Two-dimensional LiHe⁴⁺ at a bond length of 0.5 in a trap: finding a lower bound with a short, complete proof

An electron moves in the xz plane around two fixed nuclei on the z axis: A, of charge 3, at z = −0.25, and B, of charge 2, at z = 0.25. Its distances are a from A, b from B and r from the origin. A harmonic trap of frequency 10 is centred on the origin. E is the ground-state energy. In atomic units, without the constant Coulomb energy between A and B,
  H = −∇²/2 + V, with V = −3/a − 2/b + 50r².
A large variational calculation gives E ≈ −18.3842 (computed). The task is to prove a lower bound without a basis set.

Use the elliptic coordinates λ = 2(a + b) and μ = 2(a − b), and let p = λ² − μ², so that λ ≥ 1, −1 ≤ μ ≤ 1 and V = 25(−1 + λ² + μ²)/8 − 20λ/p + 4μ/p. The lowest state is unique and has no nodes, so it is a function of λ and μ. With Δ = ∇²,
  |∇λ|² = 16(λ² − 1)/p, |∇μ|² = 16(1 − μ²)/p, ∇λ·∇μ = 0, Δλ = 16λ/p, Δμ = −16μ/p.

The local energy of φ = exp(−S) is
  W = Hφ/φ = V + ΔS/2 − |∇S|²/2.
For any state ψ of this form, integration by parts gives ⟨ψ|H − W|ψ⟩ = ∫|∇ψ − ψ∇φ/φ|²/2 ≥ 0, so E ≥ inf W (Barta's inequality). Here S must be finite inside the region. It may have cusps, but no kink across a line, which would add a delta function to W. To be checked by hand, the proof must be short, so allow at most 30 terms in the numerator of W minus a constant, as one fraction in λ and μ. Limits are for ε → 0⁺. Proved bounds are rounded outwards.

A beam search adds simple terms to S one at a time, within that limit, with constants sized from the variational calculation. At each step it keeps up to three forms of S, judged by their gap to the computed E and the length of the numerator, and in all it tries about 180. The steps below retrace the start of the winning form, and show in hindsight that all but the last fall short of the final bound. Each new term is compared with others that are picked afterwards, from those that do clearly worse, or from the best few of those that are too long for the search.

Start with S = αλ + βμ, for which
  W = −8α²(λ² − 1)/p − 8β²(1 − μ²)/p + 25(−1 + λ² + μ²)/8 + 4(2α − 5)λ/p + 4(1 − 2β)μ/p.
A search over simple configurations finds a few that bound inf W from above.
  At λ = 1, μ = ε − 1 (at A), εW tends to C₁ = 4α + 4β − 12, which must not be negative.
  At λ = 1.2, μ = 1 (on the axis, 0.050 from B), W is W₁ = −8α² + 240α/11 − 200β/11 − 901/22.
So inf W ≤ W₁ + 50C₁/11 = −8α² + 40α − 191/2 = −91/2 − 2(2α − 5)². Whatever the coefficients, that is at most −45.

Some candidates for a term γf, with all the coefficients optimized (computed):
  f | terms in the numerator | best γ | inf W
  ln(2 − μ²) | 17 | 0.43 | −24.3
  1/(3 + λ − μ) | 44 | no gain (meaning under about 1% of what is left to gain)
  ln(3 − μ) | 16 | 7.0 | −20.4
  λμ | 9 | no gain
  μ/(3 + λ) | 24 | no gain
  1/(2 + λ + μ) | 44 | no gain
  μ⁴/λ | 16 | −0.24 | −27.1
Another candidate within the limit, 1/(4 − μ), does better at this step. But the winning form has f = ln(3 − μ), for which Δf = (16μ/(3 − μ) − 16(1 − μ²)/(3 − μ)²)/p, so that S = αλ + βμ + γ ln(3 − μ) and
  W = −8α²(λ² − 1)/p + 25(−1 + λ² + μ²)/8 + 4(2α − 5)λ/p + 4(1 − 2β)μ/p + 8γμ/(p(3 − μ)) − 8γ(1 − μ²)/(p(3 − μ)²) − 8(1 − μ²)(β − γ/(3 − μ))²/p.
A search over simple configurations finds a few that bound inf W from above.
  At λ = 1 + ε, μ = −1 (at A), εW tends to C₁ = 4α + 4β − γ − 12, which must not be negative.
  At λ = 1, μ = 1 − ε (at B), εW tends to C₂ = 4α − 4β + 2γ − 8, which must not be negative.
  At λ = 1.2, μ = −0.5 (0.18 from A), W is W₁ = −352α²/119 − 600β²/119 + 2400βγ/833 − 2400γ²/5831 + 960α/119 + 400β/119 − 8000γ/5831 − 74989/3808.
  At λ = 1.2, μ = −1 (on the axis, 0.050 from A), W is W₂ = −8α² + 240α/11 + 200β/11 − 50γ/11 − 1301/22.
So inf W ≤ 3W₁/4 + W₂/4 + 38897C₁/91630 + C₂/10 = −502α²/119 − 450β²/119 + 1800βγ/833 − 1800γ²/5831 + 7332α/539 + 34838β/4165 − 69676γ/29155 − 207875287/5864320, which is concave. Whatever the coefficients, that is at most −19.8.

Some candidates for a term δf, with all the coefficients optimized (computed):
  f | terms in the numerator | best δ | inf W
  μ³ | 18 | −0.022 | −20.13
  λμ | 19 | no gain
  ln(3 + λ) | 33 | −5.9 | −18.98
  λμ² | 23 | 0.054 | −20.23
  λ² | 19 | 0.18 | −18.84
The winning form has f = λ², for which Δf = 32(2λ² − 1)/p, so that S = αλ + βμ + γ ln(3 − μ) + δλ² and
  W = 16δ(λ² − 1)/p + 25(−1 + λ² + μ²)/8 + 4(2α − 5)λ/p + 4(1 − 2β)μ/p + 16δλ²/p + 8γμ/(p(3 − μ)) − 8γ(1 − μ²)/(p(3 − μ)²) − 8(α + 2δλ)²(λ² − 1)/p − 8(1 − μ²)(β − γ/(3 − μ))²/p.
A search over simple configurations finds a few that bound inf W from above.
  At λ = 1, μ = ε − 1 (at A), εW tends to C₁ = 4α + 4β − γ + 8δ − 12, which must not be negative.
  At λ = 1.4, μ = −0.75 (0.16 from A), W is W₁ = −3072α²/559 − 86016αδ/2795 − 1400β²/559 + 2240βγ/1677 − 896γ²/5031 − 602112δ²/13975 + 4480α/559 + 2400β/559 − 512γ/387 + 18688δ/559 − 1246769/71552.
  At λ = 1, μ = −2/3 (between A and B, 0.083 from A), W is W₂ = −8β² + 48βγ/11 − 72γ²/121 + 72α/5 + 48β/5 − 1944γ/605 + 144δ/5 − 3547/90.
  At λ = 1.6, μ = 1 (on the axis, 0.15 from B), W is W₃ = −8α² − 256αδ/5 − 2048δ²/25 + 320α/39 − 200β/39 + 100γ/39 + 1648δ/39 − 388/39.
  At λ = 1.2, μ = 1 (on the axis, 0.050 from B), W is W₄ = −8α² − 192αδ/5 − 1152δ²/25 + 240α/11 − 200β/11 + 100γ/11 + 752δ/11 − 901/22.
So inf W ≤ 29W₁/50 + 31W₂/100 + 9W₃/100 + W₄/50 + 7C₁/6 = −56842α²/13975 − 324576αδ/13975 − 54958β²/13975 + 981124βγ/461175 − 875866γ²/3043755 − 2325696δ²/69875 + 34481576α/2305875 + 21462284β/2305875 − 383135237γ/152187750 + 98741572δ/2305875 − 67362341251/1770912000, which is concave. Whatever the coefficients, that is at most −18.754.

Some candidates for a term ηf, with all the coefficients optimized (computed):
  f | terms in the numerator | best η | inf W
  μ³ | 21 | −0.017 | −18.68
  μ⁴ | 23 | 0.0069 | −18.75
  ln(2 + μ) | 29 | −0.12 | −18.72
  ln(0.3 + μ²) | 39 | −0.028 | −18.67
  μ⁶ | 27 | 0.0024 | −18.79
Another candidate within the limit, μ², does better at this step. But the winning form has f = μ³, for which Δf = 48(2μ − 3μ³)/p, so that S = αλ + βμ + γ ln(3 − μ) + δλ² + ημ³.
The winning form has one more term, μ⁵, which raises inf W to about −18.54 (computed). But no short proof is found beyond this step, so stop here.
This step's optimum has α ≈ 1.32, β ≈ 3.07, γ ≈ 6.79, δ ≈ 0.179 and η ≈ −0.0174. To leave room to round the coefficients, aim for E ≥ −18.7. No short proof of that is found, so settle for E ≥ −18.75.

Round the coefficients to fractions one at a time, optimizing the rest again. Repeat with larger denominators, and keep the shortest proof found. With S = 79λ/60 + 46μ/15 + 407 ln(3 − μ)/60 + 11λ²/60 − μ³/60,
  p(V + 18.75) = −20λ + 125λ²/8 + 25λ⁴/8 + 4μ − 125μ²/8 − 25μ⁴/8
  pΔS/2 = −44/15 + 158λ/15 + 88λ²/15 − 76μ/3 + 6μ³/5 + 814μ/(15(3 − μ)) − 814/(15(3 − μ)²) + 814μ²/(15(3 − μ)²)
  p|∇S|²/2 = 8(79/60 + 11λ/30)²(λ² − 1) + 8(1 − μ²)(46/15 − μ²/20 − 407/(60(3 − μ)))²
The variables separate, as p(W + 18.75) = F + G with
  F = 4921/450 − 392λ/225 + 5219λ²/600 − 1738λ³/225 + 3689λ⁴/1800
  G = −64μ/3 − 125μ²/8 + 6μ³/5 − 25μ⁴/8 + 814μ/(15(3 − μ)) − 814/(15(3 − μ)²) + 814μ²/(15(3 − μ)²) − 8(1 − μ²)(46/15 − μ²/20 − 407/(60(3 − μ)))²
Numerically, F is lowest near λ = 1.53, at 12.197, and G near μ = −1.00, at −12.183. As p > 0, it is enough to prove F ≥ 12.19 and G ≥ −12.19.
Clearing the denominators of F,
  N = 1800(F − 12.19) = −2258 − 3136λ + 15657λ² − 13904λ³ + 3689λ⁴
Put λ = 1 + w, with w ≥ 0. Then
  N = 48 + 1222w − 3921w² + 852w³ + 3689w⁴
Rounding each coefficient down gives N ≥ 2Q, where
  Q = 24 + 610w − 1965w² + 426w³ + 1840w⁴
    Its terms come closest to cancelling near w = 0.54, so try simple squares, including some that are small there, and choose among them by linear programming:
    = 2(1 + 29w + 12w²)(6 − 11w)²/3 + 216w²(1 − 2w)² + 2w + 7w²/3 + 20w³/3 + 8w⁴
Clearing the denominators of G,
  M = 1800(12.19 + G)(3 − μ)² = 15698 + 29228μ − 41667μ² − 80378μ³ + 37366μ⁴ + 52854μ⁵ − 9753μ⁶ − 216μ⁷ + 36μ⁸
Put μ = 1 − 2v, with 0 ≤ v ≤ 1. Then
  M = 3168 − 117504v + 1280448v² − 3176176v³ + 2404816v⁴ + 261888v⁵ − 656448v⁶ − 9216v⁷ + 9216v⁸
    = 120(1 − v)(4 − 73v + 85v²)² + 70(1 − v²)(3 − 55v + 68v²)² + 77(1 − v²)(4 − 73v + 85v²)²/2 + v²(1 − v)²(530 + 19618v³ + 18425v⁴)/2 + 5v²(1 − v)³(11113 + 27600v + 360v²)/3 + 2 + 80v + 545v²/6 + 47v⁵/3 + 7v⁸/2
In the final forms, every term is a product of squares and of factors that are nonnegative in the allowed ranges, so W ≥ −18.75 everywhere, and E ≥ −18.75.